Handy–Bessis bounds for the potential x⁴ − 0.25x² − x on x > 0

A particle is held in x > 0 by a hard wall, where ψ = 0. It has H = p² + V, with V = x⁴ − 0.25x² − x and ħ = 2m = 1. Bound the lowest level, E₀.

Bounds, including derived ones, are rounded outwards (lower ones down, upper ones up). Widths come from the printed numbers.

The lowest state has no node, so μₜ = ∫xᵗψ dx are the moments of a positive measure. For a test function h, (H − E)h = R with
  R = −h″ + (x⁴ − 0.25x² − x − E)h.
At E = E₀, ∫Rψ dx = −σh(0), where σ = |ψ′| at x = 0. Taking h = xᵗ gives
  μₜ₊₄ − 0.25μₜ₊₂ − μₜ₊₁ − Eμₜ − t(t − 1)μₜ₋₂ + σδₜ₀ = 0
With μ₀ = 1, in terms of E, μ₁, μ₂, μ₃ and μ₄,
  σ = E + μ₁ + 0.25μ₂ − μ₄
  μ₅ = Eμ₁ + μ₂ + 0.25μ₃
  μ₆ = 2 + Eμ₂ + μ₃ + 0.25μ₄
  μ₇ = (96μ₁ + 4Eμ₁ + 4μ₂ + μ₃ + 16Eμ₃ + 16μ₄)/16

Their Hankel matrix must be positive, also when weighted by x. For instance,
  μ₃μ₅ − μ₄² = Eμ₁μ₃ + μ₂μ₃ + 0.25μ₃² − μ₄² ≥ 0
  μ₄μ₆ − μ₅² = (32μ₄ − 16E²μ₁² − 32Eμ₁μ₂ − 8Eμ₁μ₃ − 16μ₂² − 8μ₂μ₃ + 16Eμ₂μ₄ − μ₃² + 16μ₃μ₄ + 4μ₄²)/16 ≥ 0
Where that fails, some h has R > 0 and is not negative at a wall, which the integral above forbids at E₀. At E = 1.8,
  h = x⁴ − 2x³ − 5x² + 10.7x + 0.1
  h″ = 12x² − 12x − 10
  R = x⁸ − 2x⁷ − 5.25x⁶ + 10.2x⁵ + 1.55x⁴ + 5.925x³ − 13.725x² − 7.36x + 9.82
R is positive for x > 0, with minimum 0.082 at x ≈ 0.942. As h > 0 too, the local energy E + R/h exceeds E, and E₀ > 1.8 (Barta).
At E = 3,
  h = x⁶ − 3x⁵ − 8x⁴ + 33x³ − 15.4x² − 21.6x + 0.03
  h″ = 30x⁴ − 60x³ − 96x² + 198x − 30.8
  R = x¹⁰ − 3x⁹ − 8.25x⁸ + 32.75x⁷ − 13.4x⁶ − 12.85x⁵ − 35.12x⁴ − 18.2x³ + 163.7925x² − 133.23x + 30.71
R is positive for x > 0, with minimum 0.12 at x ≈ 0.531. Here h(0) = 0.03, and h changes sign at x ≈ 0.00139 and 2.10. Kept only where h < 0, so that hR < 0, the test function is a trial state of energy below E, so E₀ < 3.
The table has the best bounds found as more moments are used, each with an exactly checked h. Diagonalization guides the search for E. The interval's width is relative to the first excitation energy, E₁ − E₀ ≈ 7.47.

moments up to | matrix size | E₀ | width | seconds
x⁴ | 3 | ≥ −0.7 | — | 0.03
x⁶ | 4 | ≥ −0.7 | — | 0.03
x⁸ | 5 | ≥ 2.0 | — | 0.05
x¹⁰ | 6 | [2.1, 2.90] | 0.11 | 0.05
x¹² | 7 | [2.607, 2.82] | 0.029 | 0.06
x¹⁴ | 8 | [2.625, 2.668] | 0.0058 | 0.08
x¹⁶ | 9 | [2.6535, 2.663] | 0.0013 | 0.1
x²⁰ | 11 | [2.65596, 2.65627] | 4.1×10⁻⁵ | 0.1
x²⁴ | 13 | [2.6560662, 2.656077] | 1.4×10⁻⁶ | 0.2
x²⁸ | 15 | [2.65606988, 2.65607019] | 4.1×10⁻⁸ | 0.3

With moments up to x¹⁰: without the matrix weighted by x, only E₀ ≥ 0.5 is found. Any positive factor may multiply both the measure and the test function, which changes the recursion. With moments up to x¹⁰, and factors scaled to the diagonalized state's size:

factor | E₀ | width
exp(−0.7x) | [2.33, 2.95] | 0.083
exp(−2x) | [2.47, 3.5] | 0.14
exp(−4x) | [2.1, 3.09] | 0.13
exp(−0.3x²) | [2.52, 2.82] | 0.040
exp(−0.8x²) | [2.59, 2.72] | 0.017
exp(−2x²) | [−7.0, 3.6] | 1.4

With the factor exp(−0.8x²),
  R = −h″ + 3.2xh′ + (x⁴ − 2.81x² − x + 1.6 − E)h
  μₜ₊₄ − 2.81μₜ₊₂ − μₜ₊₁ + [1.6(2t + 1) − E]μₜ − t(t − 1)μₜ₋₂ + σδₜ₀ = 0
At E = 2.56,
  h = x⁶ − 5x⁵ + 5x⁴ + 2.2x³ − 0.4x² + 13.5x + 0.04
  h′ = 6x⁵ − 25x⁴ + 20x³ + 6.6x² − 0.8x + 13.5
  h″ = 30x⁴ − 100x³ + 60x² + 13.2x − 0.8
  R = x¹⁰ − 5x⁹ + 2.19x⁸ + 15.25x⁷ + 8.79x⁶ − 72.882x⁵ + 28.164x⁴ + 81.473x³ − 75.7884x² + 17x + 0.7616
R is positive for x > 0, with minimum 0.088 at x ≈ 0.598. Also h > 0, so E₀ > 2.56.
At E = 2.74,
  h = x⁶ + 30x⁵ − 100x³ − 12x² − 314x + 0.1
  h′ = 6x⁵ + 150x⁴ − 300x² − 24x − 314
  h″ = 30x⁴ + 600x³ − 600x − 24
  R = x¹⁰ + 30x⁹ − 2.81x⁸ − 185.3x⁷ − 23.94x⁶ + 412.8x⁵ + 103.82x⁴ − 551.66x³ + 250.599x² − 46.94x + 23.886
R is positive for x > 0, with minimum 0.52 at x ≈ 0.783. Here h(0) = 0.1, and h changes sign at x ≈ 3.18×10⁻⁴ and 2.27, so E₀ < 2.74.

moments up to | E₀ with this factor | width | seconds
x⁴ | ≥ −1.7 | — | 0.02
x⁶ | ≥ 1.5 | — | 0.03
x⁸ | [2.0, 2.87] | 0.12 | 0.03
x¹⁰ | [2.59, 2.72] | 0.017 | 0.04
x¹² | [2.650, 2.671] | 0.0028 | 0.05
x¹⁴ | [2.6535, 2.65654] | 4.1×10⁻⁴ | 0.06
x¹⁶ | [2.656021, 2.65644] | 5.6×10⁻⁵ | 0.08
x²⁰ | [2.6560674, 2.6560745] | 9.5×10⁻⁷ | 0.1
x²⁴ | [2.65606992, 2.65607007] | 2.0×10⁻⁸ | 0.2

Let E* be the lowest level for V = x⁴ − 0.125x² − x. With test functions exp(−0.8x²) h,
  R = −h″ + 3.2xh′ + (x⁴ − 2.685x² − x + 1.6 − E)h
  μₜ₊₄ − 2.685μₜ₊₂ − μₜ₊₁ + [1.6(2t + 1) − E]μₜ − t(t − 1)μₜ₋₂ + σδₜ₀ = 0
  σ = −1.6 + E + μ₁ + 2.685μ₂ − μ₄
  μ₅ = −4.8μ₁ + Eμ₁ + μ₂ + 2.685μ₃
  μ₆ = 2 − 8μ₂ + Eμ₂ + μ₃ + 2.685μ₄
At E = 2.7,
  h = x⁶ − 5x⁵ + 5x⁴ + 2x³ − 0.3x² + 14.5x + 0.01
  h′ = 6x⁵ − 25x⁴ + 20x³ + 6x² − 0.6x + 14.5
  h″ = 30x⁴ − 100x³ + 60x² + 12x − 0.6
  R = x¹⁰ − 5x⁹ + 2.315x⁸ + 14.425x⁷ + 9.375x⁶ − 70.37x⁵ + 27.3155x⁴ + 78.3675x³ − 76.11685x² + 18.44x + 0.589
R is positive for x > 0, with minimum 0.046 at x ≈ 0.658. Also h > 0, so E* > 2.7.
At E = 3,
  h = x⁴ − 1.9x³ − 0.04x² − 3x + 0.01
  h′ = 4x³ − 5.7x² − 0.08x − 3
  h″ = 12x² − 11.4x − 0.08
  R = x⁸ − 1.9x⁷ − 2.725x⁶ + 1.1015x⁵ + 13.4174x⁴ − 7.485x³ − 9.22685x² + 5.99x + 0.066
R is positive for x > 0, with minimum 0.021 at x ≈ 0.837. Here h(0) = 0.01, and h changes sign at x ≈ 0.00333 and 2.43, so E* < 3.
Moments up to x²⁴ put E* in [2.77957293, 2.77957306], and E* − E₀ in [0.12350286, 0.12350314].